Barta's bound for the Heisenberg model on a 7-site fragment of the face-centred cubic lattice

For 7 spins 1/2, H = Σ Sᵢ·Sⱼ over 7 bonds: 1–2, 2–3, 3–7, 4–5, 4–6, 5–7, 6–7. Bound the lowest energy E with total Sᶻ = 1/2, and the step from E to the lowest energy with Sᶻ = 3/2.

Bounds are rounded outwards (lower ones down, upper ones up) unless marked “about”. Errors and the step's range come from the printed bounds.

Rotating the sublattice {2,4,7} by π about z (Marshall) makes every exchange element −1/2, so E ≥ min Hψ/ψ for any ψ > 0 on the 35 configurations with 3 spins down. By Lieb–Mattis the ground state has spin (4 − 3)/2 = 1/2, so E is its energy. If a counts antiparallel bonds, ψ = 1 has Hψ/ψ = 1.75 − a. As a is at most 7 and averages 7×2×3×4/(7×6) = 4, −5.25 ≤ E ≤ −2.250.

Take ψ = tᵃ with t = 1.39. Exchanging an antiparallel bond's spins adds −½t^(the change in a) to the diagonal energy. The worst configuration at each a:
a | configurations | down spins of the worst | Hψ/ψ
7 | 1 | {2,4,7} | −1.75 − ½(t⁻¹ + 3t⁻² + 3t⁻³) ≥ −3.445
6 | 3 | {2,5,6} | −1.25 − ½(1 + 3t⁻¹ + 2t⁻²) ≥ −3.347
5 | 7 | {2,5,7} | −0.75 − ½(t² + t + 2t⁻¹ + t⁻²) ≥ −3.390
4 | 11 | {2,4,5} | −0.25 − ½(t³ + t² + 1 + t⁻¹) ≥ −3.419
3 | 11 | {3,5,7} | 0.25 − ½(t³ + 2t²) ≥ −3.025
2 | 1 | {4,5,6} | 0.75 − ½(2t) ≥ −0.640
1 | 1 | {1,2,3} | 1.25 − ½(t³) ≥ −0.093
So E ≥ −3.445. Raising t worsens the row a = 4, and lowering it a = 7. Numerically, those values of a hold 17% and 30% of the true state's weight.

For comparison, H is the sum of the stars of 2 and 3 bonds around {2,4,7}, with the minima −(2 + 2)/4 and −(3 + 2)/4, so E ≥ −2×1 − 1.25 = −3.25.

The eigenvector certifies −3.14531 ≤ E ≤ −3.14530. Barta's and Rayleigh's bounds, each optimized, with parameters counted after symmetry and errors relative to that upper end:
  tᵃ (1 parameter): −3.435 (9.2%) and −2.986 (5.1%)
  a factor per bond and site (10 parameters): −3.228 (2.6%) and −3.084 (1.9%)
  + pairs at distance 2 (14 parameters): −3.166 (0.66%) and −3.14501 (0.0092%)
  + all pairs (15 parameters): −3.166 (0.66%) and −3.14501 (0.0092%)
Rayleigh's best t is about 1.585, and at its unrounded value Barta's bound is about −4.3.

With 2 spins down, such functions give [−2.063235, −2.063233]. So by them alone the step lies between −2.063235 + 3.14501 = 1.081775 and −2.063233 + 3.166 = 1.102767. That sector's eigenvector certifies [−2.063234, −2.063233], and the two eigenvectors narrow the difference to [1.082066, 1.082077].